Bound states of a network with eight attractive vertices and one lead

The wires are AB, AC, AD, AE, BH, CE, DF, DG, GH, GI of length 1. A half-infinite lead starts at E. A continuous ψ has the energy ∫ψ′² + Σαψ(vertex)², with α = −1 at A, B, C, D, F, G, H and I; α = 0 at E. Count the levels λ = −κ² below the continuum, and bound them.

Bounds on λ and κ are rounded outwards (lower ones down, upper ones up), and for the supersolution κ coth κℓ is rounded down and κ/sinh κℓ up. Percentages and factors come from the printed bounds, and are rounded up.

For given vertex values, named after the vertices, the least energy is approached with ψ linear on the wires and nearly constant on the leads:

3A² + B² + C² + 2D² + 2E² + 2G² + H² − 2AB − 2AC − 2AD − 2AE − 2BH − 2CE − 2DF − 2DG − 2GH − 2GI
= (B − A − H)² + (C − A − E)² + (E − 2A)² − 3(A + D/3 + H/3)² + (1/3)(H + D − 3G)² + 2(D − F/2)² − (1/2)F² − (G + I)² + I².

With three negative squares, there are exactly three negative levels.

Cutting every wire at its midpoint lowers all levels, and forcing ψ = 0 at a vertex's neighbours raises the lowest. Either way, each attractive vertex is left at the centre of a star, whose κ solves one equation.

vertex | cut star | pinned star
A | κ[4 tanh(κ/2)] = 1, κ ≤ 0.723 | unbound: Σ1/ℓ = 4 ≥ 1
B, C, H | κ[2 tanh(κ/2)] = 1, κ ≤ 1.044 | unbound: Σ1/ℓ = 2 ≥ 1
D, G | κ[3 tanh(κ/2)] = 1, κ ≤ 0.84 | unbound: Σ1/ℓ = 3 ≥ 1
F, I | κ[tanh(κ/2)] = 1, κ ≤ 1.544 | unbound: Σ1/ℓ = 1 ≥ 1

So λ₁ ≥ −2.39. No pinned star binds, though the network does.

For given vertex values, the least energy plus κ²∫ψ² is a quadratic form. Its matrix Q has the diagonal α + κ×(leads) + Σκ coth κℓ and the off-diagonals −κ/sinh κℓ. At κ = 1.1, (κ coth κℓ, κ/sinh κℓ) is (1.374, 0.824) for ℓ = 1. Rounded down and applied to (14, 22, 9, 38, 5, 84, 45, 32, 100), Q gives

A: 4.496×14 − 0.824×(22 + 9 + 38 + 5) = 1.968
B: 1.748×22 − 0.824×(14 + 32) = 0.552
C: 1.748×9 − 0.824×(14 + 5) = 0.076
D: 3.122×38 − 0.824×(14 + 84 + 45) = 0.804
E: 3.848×5 − 0.824×(14 + 9) = 0.288
F: 0.374×84 − 0.824×38 = 0.104
G: 3.122×45 − 0.824×(38 + 32 + 100) = 0.41
H: 1.748×32 − 0.824×(22 + 45) = 0.728
I: 0.374×100 − 0.824×45 = 0.32

Such a positive vector with no negative row (a supersolution) makes Q positive semidefinite, so λ₁ ≥ −1.21. In general Q has one negative pivot for each level below −κ². Take the pivots from A to I.

At κ = 1.094 they are 4.48, 1.59, 1.57, 2.93, 3.02, 0.136, 2.47, 0.964, 0.00065, and at 1.093 the negative one is I's −0.0020, so −1.1969 ≤ λ₁ ≤ −1.1946.
At κ = 0.877 they are 3.98, 1.29, 1.26, 2.47, 2.09, −0.083, 3.70, 0.779, 0.0021, and at 0.876 the negative ones are F's −0.084 and I's −2.2×10⁻⁵, so −0.7692 ≤ λ₂ ≤ −0.7673.
At κ = 0.593 they are 3.46, 0.972, 0.903, 1.90, 0.389, −0.743, 2.48, −0.377, 0.0038, and at 0.592 the negative ones are F's −0.76, H's −0.38 and I's −0.0017, so −0.3517 ≤ λ₃ ≤ −0.3504.

Against those upper bounds, κ² of the deepest cut stars overstates the binding energies by at most 100%, a factor of 3.2 and a factor of 3.2, and the supersolution, with κ set just above the numerical ground state's, overstates the first by at most 1.3%.

With R the inverse of the zero-energy form's matrix, changing one α by −1/Rᵥᵥ makes that form singular, and a level passes through zero.

vertex | α | Rᵥᵥ | the count becomes
A | −1 | 0 | 3 for every α
B | −1 | 2 | 4 for α < −3/2
C | −1 | 2 | 4 for α < −3/2
D | −1 | 0 | 3 for every α
E | 0 | 1 | 4 for α < −1
F | −1 | −2 | 2 for α ≥ −1/2
G | −1 | 0 | 3 for every α
H | −1 | 3 | 4 for α < −4/3
I | −1 | 1 | 4 for α < −2